Two bosons on a ring with a sideways force

Two bosons (ħ = m = 1) move in the continuum on a ring of circumference 8, with −4 ≤ x ≤ 4, in the potential v(x) = −cos(πx/4). They have the Rydberg-dressed repulsion w(r) = 0.5/[1 + r⁶] along the chord r = (8/π)|sin(πΔx/8)|. E is the lowest level without flux. What does a flux Φ of half a quantum do?

Bounds, including those on w and one-particle levels, are rounded outwards (lower ones down, upper ones up). Gaps come from the printed numbers.

The lowest one-particle levels are:
Φ | orbital | free wavenumber | energy to first order in v | certified at least
0 | 1 | 0 | 0 + 0 | −0.628
0 | 2, 3 | ±(1/4)π | 0.308 + 0 ± 0 | 0.073, 0.616
0 | 4, 5 | ±(1/2)π | 1.234 + 0 ± 0 | 1.305, 1.389
½ | 1, 2 | ±(1/8)π | 0.077 + 0 ± 0.500 | −0.628, 0.065
Dropping w gives E ≥ −2 × 0.628 = −1.256, and w ≥ w(8/π) ≥ 0.001 raises that to −1.255.

A preliminary trial state gives E ≤ −0.97. Bazley's inequality w ≥ P[P(w + c)⁻¹P]⁻¹P − c holds for any projection P and shift c > 0. If P keeps the orbital products with energy under the cutoff −0.97 + c, all others stay at or above −0.97, and a finite matrix gives the bound. For the orbitals (1,1) alone, ⟨w⟩ ≈ 0.309 would become 1/1.884 − 0.3 ≈ 0.231 at c = 0.3. The cutoff −0.67 keeps one state and gives −1.025. The best trial state's main configurations in the first eight orbitals have these uncertified weights.
orbitals | energy | in that matrix's lowest state | in the best trial state
(1,1) | −2 × 0.628 = −1.256 | 1.0000 | 0.9823
(1,3) | −0.628 + 0.616 = −0.012 | left out | 0.0086
(2,2) | 2 × 0.073 = 0.146 | left out | 0.0070
(1,5) | −0.628 + 1.389 = 0.761 | left out | 0.0007
(2,4) | 0.073 + 1.305 = 1.378 | left out | 0.0006
(3,3) | 2 × 0.616 = 1.232 | left out | 0.0003
all others | – | under 0.0005 | 0.0005

Rayleigh–Ritz gives upper bounds, and gaps are relative to w's effect, 0.285.
c | cutoff | states | lower | upper | gap | time
0.3 | −0.67 | 1 | −1.025 | −0.946 | 28% | 20 ms
1.5 | 0.53 | 4 | −0.9746 | −0.9655 | 3.2% | 20 ms
3 | 2.03 | 12 | −0.9713 | −0.9696 | 0.60% | 20 ms
10 | 9.03 | 48 | −0.97071 | −0.97059 | 0.042% | 30 ms
30 | 29.03 | 153 | −0.9706594 | −0.9706559 | 0.0012% | 40 ms
So −0.9706594 ≤ E ≤ −0.9706559. The trial state has ⟨w⟩ ≈ 0.259 and largest natural occupations 1.983, 0.016, 0.001, under 0.001.

The same method encloses the other state.
state | bound without w | main orbitals and weight | lower | upper | minus E
lowest level at Φ = ½ | −1.256 | (1,1), 98% | −0.9692615 | −0.9692580 | [0.0013944, 0.0014014]
The flux raises the ground state by between 0.0013944 and 0.0014014.

Other repulsions give:
w | ground state at Φ = 0 | at Φ = ½ | shift
0.05/[1 + r⁶] | [−1.22501, −1.22500] | [−1.22440, −1.22439] | [0.00060, 0.00062]
0.125/[1 + r⁶] | [−1.17983, −1.17982] | [−1.17914, −1.17913] | [0.00068, 0.00070]
0.25/[1 + r⁶] | [−1.10691, −1.10690] | [−1.10603, −1.10602] | [0.00087, 0.00089]
0.75/[1 + r⁶] | [−0.84829, −0.84827] | [−0.84613, −0.84612] | [0.00214, 0.00217]